Slicing a valley into transverse oscillators

A particle in two dimensions has H = −∇² + V with V = 3x⁴ + (2x² + 3)²(y − x²/4)² (ħ²/2m = 1). E₀ is its lowest energy. Bound E₀ from below by solving for y at fixed x, and from above by a trial state.

Bounds are rounded outwards (lower ones down, upper ones up). Gaps and percentages come from the rounded numbers as printed.

At fixed x the y oscillator has energy at least 2x² + 3. So E₀ is at least the lowest level of a particle on the line, for which now V = 3x⁴ + 2x² + 3. Its ground state is even, so work on x > 0. For real W(x), integrating ‖ψ′ + Wψ‖² by parts gives H = A†A + U, with A = d/dx + W and U = V + W′ − W² (W(0) = 0 leaves no boundary term). As A†A ≥ 0, E₀ ≥ inf U, and a number lies under U if the difference can be written with no negative term.

With W = ax, U = 3x⁴ + (2 − a²)x² + a + 3, and inf U is largest near a = 1.89. For W = 2x,
  W′ = 2 and W² = 4x²
  U = 3x⁴ − 2x² + 5
  U − 14/3 = 3x⁴ − 2x² + 1/3 = 3(x² − 1/3)² ≥ 0
so E₀ ≥ 14/3 > 4.666.

With W = bx² + ax, U = (3 − b²)x⁴ − 2abx³ + (2 − a²)x² + 2bx + a + 3, and inf U is largest near a = 1.86 and b = 0.465. For W = 7x²/16 + 15x/8,
  W′ = 7x/8 + 15/8 and W² = 49x⁴/256 + 105x³/64 + 225x²/64
  U = 719x⁴/256 − 105x³/64 − 97x²/64 + 7x/8 + 39/8
  U − 29/6 = x(x − 2/3)²(719x/256 + 101/48) + (1/24)(x − 1)² + 5x/216 ≥ 0
so E₀ ≥ 29/6 > 4.833.

Upper bound, in the plane. Under ψ², let x and y − κx²/4 be independent Gaussians with variances α and β, and means 0. The Gaussian has ⟨H⟩ = 1/(4α) + 1/(4β) + ακ²/(16β) + 9α² + β(12α² + 12α + 9) + (1 − κ)²(105α⁴/4 + 45α³/4 + 27α²/16), and α = 1/5, β = 3/20 and κ = 4/5 give E₀ ≤ 5/4 + 5/3 + 4/75 + 9/25 + 891/500 + 399/50000 < 5.120.

So 4.833 ≤ E₀ ≤ 5.120, a gap of 5.7% of the zero-point energy. Numerically (uncertified) E₀ ≈ 5.0597. On the same scale the lower bounds 4.666 and 4.833 miss it by 7.8% and 4.5%, and the upper by 1.2%. The problem on the line has its level near 4.9911, so slicing causes 30% of the best lower bound's miss.